Cluster expansion of a lattice gas on the Lieb lattice: how to share the energy among clusters

The infinite Lieb lattice consists of the integer points (x, y) with no odd coordinate (type A) or one (type B), with metric R² = x² + y². Each site has an occupation n = 0 or 1, and H = Σ V nᵢnⱼ + Σ W nᵢnⱼnₖ + Σ Y nᵢnⱼnₖnₗ − Σ μ nᵢ, counting each pair once, with couplings labelled by symmetry class. W acts on every image of the right triangle (0,0), (1,0), (0,1) (4/3 per site). Y acts on every image of the 4-site cluster (−1,0), (0,0), (1,0), (0,1) (4/3 per site).

class | R² | example | pairs per site
1 | 1 | (0,0) to (1,0), A–B | 4/3
2 | 2 | (1,0) to (0,1), B–B | 4/3

Bound the ground-state energy per site, E₀, for (V₁, V₂, W, Y, μ) = (6, 4, 1, −1, 2), (3, 2, 1, −1, 11) and (3, 1, 1, 1, 7).

With spatial averages θ = ⟨n⟩, P = ⟨nᵢnⱼ⟩, T = ⟨nᵢnⱼnₖ⟩ and U = ⟨nᵢnⱼnₖnₗ⟩, the energy per site is E = (4/3)V₁P₁ + (4/3)V₂P₂ + (4/3)WT + (4/3)YU − (1/3)μθ_A − (2/3)μθ_B. If a cluster's energy ε averages to E over its symmetry images, then E₀ ≥ min ε. Equal shares divide each coefficient by the number of such terms in the cluster. Optimized shares, from a linear program, move weight between terms that are congruent under the lattice's symmetries. Consistent marginals also allow differences of congruent products that are not in H, which average to zero too. Every bound is checked exactly on all states. The clusters need not be nested, and a site's letter also stands for its value.

sites | cluster | terms in θ_A, θ_B, P₁, P₂, T, U | states up to symmetry
5 | a (0,−1), b (−1,0), c (0,0), d (1,0), e (0,1) | 1, 4, 4, 4, 4, 4 | 12
7 | a (0,−1), b (−1,0), c (0,0), d (1,0), e (0,1), f (2,1), g (1,2) | 1, 6, 4, 7, 4, 4 | 72
9 | a (0,−1), b (2,−1), c (−1,0), d (0,0), e (1,0), f (2,0), g (3,0), k (0,1), l (2,1) | 2, 7, 8, 8, 8, 8 | 176
11 | a (1,−2), b (0,−1), c (2,−1), d (−1,0), e (0,0), f (1,0), g (2,0), k (3,0), l (0,1), m (2,1), o (1,2) | 2, 9, 8, 12, 8, 8 | 624

The 5-site cluster can be checked by hand. The table below lists its states up to symmetry, with their sums of the terms in θ_A, θ_B, P₁, P₂, T, U, and their energies.
For (6, 4, 1, −1, 2), equal shares for (θ_A, θ_B, P₁, P₂, T, U) are (−2/3, −1/3, 2, 4/3, 1/3, −1/3), which gives ε₁ ≥ −2/3.
For (3, 2, 1, −1, 11), equal shares are (−11/3, −11/6, 1, 2/3, 1/3, −1/3), which gives ε₂ ≥ −16/3.
For (3, 1, 1, 1, 7), equal shares are (−7/3, −7/6, 1, 1/3, 1/3, 1/3), which gives ε₃ ≥ −10/3.

abcde | sums of its terms | 3ε₁ | 6ε₂ | 6ε₃
00000 | 0, 0, 0, 0, 0, 0 | 0 | 0 | 0
00001 | 0, 1, 0, 0, 0, 0 | −1 | −11 | −7
00011 | 0, 2, 0, 1, 0, 0 | 2 | −18 | −12
00100 | 1, 0, 0, 0, 0, 0 | −2 | −22 | −14
00101 | 1, 1, 1, 0, 0, 0 | 3 | −27 | −15
00111 | 1, 2, 2, 1, 1, 0 | 13 | −26 | −12
01010 | 0, 2, 0, 0, 0, 0 | −2 | −22 | −14
01011 | 0, 3, 0, 2, 0, 0 | 5 | −25 | −17
01110 | 1, 2, 2, 0, 0, 0 | 8 | −32 | −16
01111 | 1, 3, 3, 2, 2, 1 | 22 | −27 | −7
11011 | 0, 4, 0, 4, 0, 0 | 12 | −28 | −20
11111 | 1, 4, 4, 4, 4, 4 | 34 | −26 | 6

For (6, 4, 1, −1, 2), take particles only where x ≡ 1 mod 2 (3-site cell). Its moments (θ_A, θ_B, P₁, P₂, T, U) are (0, 1/2, 0, 0, 0, 0), so E₀ ≤ −2/3. The table gives a lowest state of each cluster under equal shares, and its lower bounds. Gaps, in brackets, are relative to the ordering energy (a uniformly random configuration’s energy minus this one’s), 29/12 + 2/3 = 37/12. Consistent marginals gain nothing over optimized shares on these clusters. An entry “same” repeats the bound to its left.

sites | lowest state | equal | optimized
5 | 00100 | −2/3 | same
7 | 0010001 | −8/9 (7.2%) | −2/3
9 | 110000011 | −16/21 (3.1%) | −2/3
11 | 10001010001 | −26/27 (9.6%) | −2/3

So E₀ = −2/3. On 7 sites equal shares pick 0010001, which, averaged over the cluster's symmetries, gives ⟨a⟩ = 0 but ⟨f⟩ = 1/2, although these are congruent.

For (3, 2, 1, −1, 11), take vacancies only where x ≡ 1 mod 2 (3-site cell). Its moments are (1, 1/2, 1/2, 0, 0, 0), so E₀ ≤ −16/3. Gaps, in brackets, are relative to the ordering energy, −15/4 + 16/3 = 19/12. Consistent marginals gain nothing over optimized shares on these clusters.

sites | lowest state | equal | optimized
5 | 01110 | −16/3 | same
7 | 0110011 | −125/21 (39%) | −16/3
9 | 110101011 | −41/7 (33%) | −16/3
11 | 10011011001 | −160/27 (37%) | −16/3

So E₀ = −16/3. On 7 sites equal shares pick 0110011, which gives ⟨d⟩ = 0 but ⟨f⟩ = 1.

For (3, 1, 1, 1, 7), take vacancies on type A and particles on type B. Its moments are (0, 1, 0, 1, 0, 0), so E₀ ≤ −10/3. Gaps, in brackets, are relative to the ordering energy, −23/12 + 10/3 = 17/12. Consistent marginals gain nothing over optimized shares on these clusters.

sites | lowest state | equal | optimized
5 | 11011 | −10/3 | same
7 | 0010011 | −233/63 (26%) | −10/3
9 | 111000111 | −10/3 | same
11 | 10011011001 | −92/27 (5.2%) | −10/3

So E₀ = −10/3.

The linear programs for the two largest clusters took 0.07 s on 9 sites and 0.2 s on 11 sites.